Moment hierarchy for the spin-1/2 Heisenberg model on the J₁–J₂ face-centred cubic lattice, J = (1, 1)

Spins 1/2 sit on the infinite J₁–J₂ face-centred cubic lattice. Its 3D cell has one site (A), and A(1,0,0) is A shifted by (1,0,0) cells. Each cell's nine bonds form two symmetry classes:
class 1, J₁ = 1: A–A(1,0,0), A–A(0,1,0), A–A(0,0,1), A–A(1,−1,0), A–A(1,0,1), A–A(0,1,1) (first neighbours, making a connected net)
class 2, J₂ = 1: A–A(1,1,1), A–A(1,−1,1), A–A(1,−1,−1) (second neighbours, making separate nets)
H = Σ J Sᵢ·Sⱼ counts each bond once, with ħ = 1. Bound the ground-state energy per site, e.

Bounds and proved ranges are rounded outwards (lower ends down, upper ends up), and a tiny safety margin can shift even round values. Gaps and percentages come from the printed numbers.

Let c₁, c₂ be the means of ⟨S·S⟩ over each class. Then e = 6c₁ + 3c₂. Adding angular momenta shows 6c₂ ≥ −2 on a six-arm star (A, A(1,1,1), A(1,−1,1), A(1,−1,−1), A(−1,1,1), A(−1,1,−1), A(−1,−1,−1)) and 8c₁ + 2c₂ ≥ −3/2 on a 5-site simplex (A, A(1,0,0), A(0,0,−1), A(1,−1,0), A(0,−1,−1)). Multiplying by 0.25 and 0.75 and summing gives e ≥ −1.6250.

Any state bounds e from above. These repeat a unit along the given cell vectors, perhaps with commuting or disjoint gates on top, so that interval arithmetic can evaluate them on the infinite lattice.
optimized unit | repeated by | e ≤
two unentangled spins | (1,0,0) (0,1,2) (0,1,0) | −0.75 + 10⁻⁶
two spins with 18 commuting gates exp(−iθSᶻSᶻ), one a bond, in local axes | (1,0,0) (0,1,2) (0,1,0) | −0.9280
one 16-site cluster | (3,0,1) (1,−2,1) (0,2,2) | −0.8456
one 16-site cluster joined by four 4-site gates | (3,0,1) (1,−2,1) (0,2,2) | −0.8769

The matrix ⟨P†Q⟩ over any list of operators is positive semidefinite in every state. A ground state averaged over symmetries keeps its energy, so entries can be equated under translations and 48 point operations, and many vanish or coincide by spin symmetries and time reversal. Optimizing over the remaining entries, or moments, is a semidefinite program, whose dual certificate is verified in interval arithmetic. The list is centred on A, with 1 included, and reach is the sum of an operator's sites' distances from the centre, in bonds. For example, with A, A(1,0,0), A(1,1,1) as sites 0 to 2, the matrix's real part, summed over components, includes
P \ Q | S₀ | S₁ | S₂ | iS₀×S₁ | iS₀×S₂
S₀ | 3/4 | c₁ | c₂ | −c₁ | −c₂
S₁ | c₁ | 3/4 | c₁ | c₁ | 0
S₂ | c₂ | c₁ | 3/4 | 0 | c₂
iS₀×S₁ | −c₁ | c₁ | 0 | 3/8 − (1/2)c₁ | (1/2)c₁
iS₀×S₂ | −c₂ | 0 | c₂ | (1/2)c₁ | 3/8 − (1/2)c₂

rung | operators added (how many) | moments | e ≥ | relative gap to −0.9280 | uncertified c₁, c₂ | seconds
1 | Sᵢ to reach 1 (19) | 6 | −2.2501 | 142% | 0.00, −0.75 | <0.1
2 | Sᵢ·Sⱼ on bonds to reach 2 (78) | 52 | −1.4796 | 59% | −0.02, −0.46 | <0.1
3 | Sᵢ×Sⱼ on bonds to reach 2 (78) | 114 | −1.2477 | 34% | −0.04, −0.33 | 0.1
4 | rank-2 SᵢSⱼ on bonds to reach 2 (78) | 114 | −1.2477 | 34% | −0.04, −0.33 | 0.2
5 | products of spins two steps apart to reach 2 (477) | 724 | −1.0529 | 13% | −0.03, −0.28 | 2
6 | Sᵢ to reach 3 (231); Sᵢ·Sⱼ on bonds to reach 3 (264); rank-2 SᵢSⱼ on bonds to reach 3 (264) | 1878 | −1.0276 | 11% | −0.03, −0.28 | 20
Rank 2 is the symmetric traceless part of the tensor product, and pairs two steps apart get all three products. The levels of a six-arm star require 6c₂ ≥ −2, but rungs 1 and 2 have −4.50 and −2.76. Rung 3 has −1.98.

Starting from rung 5's −1.0529, each group of operators is either dropped or extended by one shell, and the extensions' gains were used to choose rung 6:
operators | e ≥ if dropped | next reach (how many) | moments | e ≥ if extended
Sᵢ | −1.0529 | 2 (85) | 724 | −1.0526
Sᵢ·Sⱼ on bonds | −1.0555 | 3 (264) | 1112 | −1.0529
Sᵢ×Sⱼ on bonds | −1.0529 | 3 (264) | 1471 | −1.0529
rank-2 SᵢSⱼ on bonds | −1.0581 | 3 (264) | 1845 | −1.0529
products of spins two steps apart | −1.2477 | not run | – | –
Dropping products of spins two steps apart costs most, 0.1948 or 156% of that rung's gap. Of the extensions that were run, that of Sᵢ gains most, 0.0003 or 0.24% of that rung's gap. Adding Sᵢ·Sⱼ on bonds gained 0.7705 at first, but only 0.0026 of that is lost by dropping them now.

Rung 6 raises the −1.6250 worked out above to −1.0276, with a separate certificate that isn't printed. So −1.0276 ≤ e ≤ −0.9280, which is 0.1780 to 0.2776 below the unentangled state's −0.75. Minimizing and maximizing a mean under rung 5 and e ≤ −0.9280 bounds it too.
symmetry-averaged mean | rung 6, uncertified | best trial state | proved range
c₁ | −0.032 | −0.015 | −0.087 to 0.005
c₂ | −0.279 | −0.280 | −0.320 to −0.135
S·S on A–A(1,1,0) (2 steps) | 0.018 | not run | −0.022 to 0.070
S·S on A–A(2,0,0) (2 steps) | 0.186 | not run | ≥ −0.029
S·S on A–A(1,1,−1) (3 steps) | −0.189 | not run | −0.398 to 0.240
S·S on A–A(2,1,0) (3 steps) | −0.018 | not run | −0.144 to 0.090

At other values of the spin S, rung 5 and a state with commuting gates, its repeating unit and angles chosen afresh for each row, give these bounds, beside the rung's uncertified means, all divided by S²:
S | e/S² ≥ | e/S² ≤ | relative gap | c₁ | c₂ | S·S on A–A(1,1,0)
1 | −3.6501 | −3.3490 | 9.0% | −0.06 | −1.09 | 0.05
3/2 | −3.4385 | −3.2309 | 6.4% | −0.04 | −1.06 | 0.03
2 | −3.3307 | −3.1725 | 5.0% | −0.03 | −1.05 | 0.02
5/2 | −3.2654 | −3.1377 | 4.1% | −0.02 | −1.04 | 0.02
3 | −3.2215 | −3.1145 | 3.4% | −0.02 | −1.03 | 0.02